The hyperfine ground state of a quantum dot with 170 nuclei

A spin 1/2, S₁, has H = Σ A S₁·I (model values, MHz) with 1 × ⁷¹Ga (I = 3/2, A = 20), 1 × ²⁷Al (I = 5/2, A = 12), 6 × ¹¹⁵In (I = 9/2, A = 10), 12 × ¹¹⁵In (I = 9/2, A = 6), 50 × ⁷⁵As (I = 3/2, A = 5) and 100 × ¹¹⁵In (I = 9/2, A = 1). Bound the lowest energy E₀.

Bounds are rounded outwards (lower ones down, upper ones up), term by term in the sums for δ and for the coupled state. Errors come from the printed bounds.

E₀ is at least the sum of the minima of H's parts, and for spins a ≤ b a dot product lies between −a(b+1) and ab. Nucleus by nucleus, E₀ ≥ −20×(1/2)×(3/2 + 1) − 12×(1/2)×(5/2 + 1) − 6×10×(1/2)×(9/2 + 1) − 12×6×(1/2)×(9/2 + 1) − 50×5×(1/2)×(3/2 + 1) − 100×1×(1/2)×(9/2 + 1) = −996.5.

Call the groups' total spins S₂ to S₇. A star of bonds has no sign problem, so by Perron–Frobenius the ground state has each at its largest size, K = 3/2 for S₂, 5/2 for S₃, 6×9/2 = 27 for S₄, 12×9/2 = 54 for S₅, 50×3/2 = 75 for S₆ and 100×9/2 = 450 for S₇. Lieb–Mattis gives its total spin, S = |3/2 + 5/2 + 27 + 54 + 75 + 450 − 1/2| = 1219/2. The collinear state gives E₀ ≤ −(1/2)×(20×3/2 + 12×5/2 + 10×27 + 6×54 + 5×75 + 1×450) = −739.5, and group by group E₀ ≥ −20×(1/2)×(3/2 + 1) − 12×(1/2)×(5/2 + 1) − 10×(1/2)×(27 + 1) − 6×(1/2)×(54 + 1) − 5×(1/2)×(75 + 1) − 1×(1/2)×(450 + 1) = −766.5.

Slice the couplings into nested layers, each with one coupling to a sum of spins S(…):
  8 S₁·S₂ ≥ −8×(1/2)×(3/2 + 1) = −10
  2 S₁·S(2,3) ≥ −2×(1/2)×(4 + 1) = −5
  4 S₁·S(2,3,4) ≥ −4×(1/2)×(31 + 1) = −64
  S₁·S(2,3,4,5) ≥ −1×(1/2)×(85 + 1) = −43
  4 S₁·S(2…6) ≥ −4×(1/2)×(160 + 1) = −322
  S₁·S(2…7) ≥ −1×(1/2)×(610 + 1) = −305.5
So E₀ ≥ −749.5.

For spin 1/2 and A > 0 the ground state has every group up and the central spin down, mixed with single flip-flops. Its energy is −ΣAK/2 − δ, where the secular equation reads δ = Σ A²K/(2ΣAK + 2δ − A). Here 2ΣAK = 2958 and A²K = 20²×3/2 = 600, 12²×5/2 = 360, 10²×27 = 2700, 6²×54 = 1944, 5²×75 = 1875, 1²×450 = 450. The right side falls with δ, so upper and lower bounds alternate, starting from half the largest A:
  δ ≤ 10 gives δ ≥ 600/2958 + 360/2966 + 2700/2968 + 1944/2972 + 1875/2973 + 450/2977 ≥ 0.202 + 0.121 + 0.909 + 0.654 + 0.63 + 0.151 = 2.667
  δ ≥ 2.667 gives δ ≤ 600/2943.334 + 360/2951.334 + 2700/2953.334 + 1944/2957.334 + 1875/2958.334 + 450/2962.334 ≤ 0.204 + 0.122 + 0.915 + 0.658 + 0.634 + 0.152 = 2.685
So E₀ ≥ −(2958/4 + 2.685) = −742.185, and E₀ ≤ −742.167.

From above, couple spins of sizes a and b to c (a ⊗ b → c), step by step. In a coupled state Sᵢ acts as gᵢS(X) (projection theorem), with g = 1 at first. Joining X to Y adds the energy G times the product S(X)·S(Y), where G = Σ A gᵢgⱼ over the bonds between them:
  Align S(2…6) to 160: g = 3/320 for spin 3/2, 1/64 for spin 5/2, 27/160 for spin 27, 27/80 for spin 54 and 15/32 for spin 75.
  S₁ with S(2…6), 1/2 ⊗ 160 → 319/2: product (25599.75 − 0.75 − 25760)/2 = −80.5, G = 20×(3/320) + 12×(1/64) + 10×(27/160) + 6×(27/80) + 5×(15/32) = 1029/160, energy < −517.715; g scales by (0.75 − 80.5)/25599.75 = −1/321 and 322/321.
  S(1…6) with S₇, 319/2 ⊗ 450 → 1219/2: product (372099.75 − 25599.75 − 202950)/2 = 71775, G = 1×(−1/321) = −1/321, energy < −223.598.
So E₀ ≤ −517.715 − 223.598 < −741.31, with S = 1219/2.

Diagonalizing 7 states certifies −742.1831 ≤ E₀ ≤ −742.1830 MHz. Measured from the upper end, and relative to the 2.683 that it gains below the collinear state, the errors are 9479% for nuclei, 906% for groups, 273% for layers, 0.075% for δ's lower bound on E₀ and 33% for the coupled state. At total Sᶻ = 1219/2, ⟨Sᶻ⟩ ≈ −0.498 for S₁, 1.500 for S₂, 2.500 for S₃, 26.999 for S₄, 54.000 for S₅, 75.000 for S₆ and 450.000 for S₇, which add up to it apart from rounding.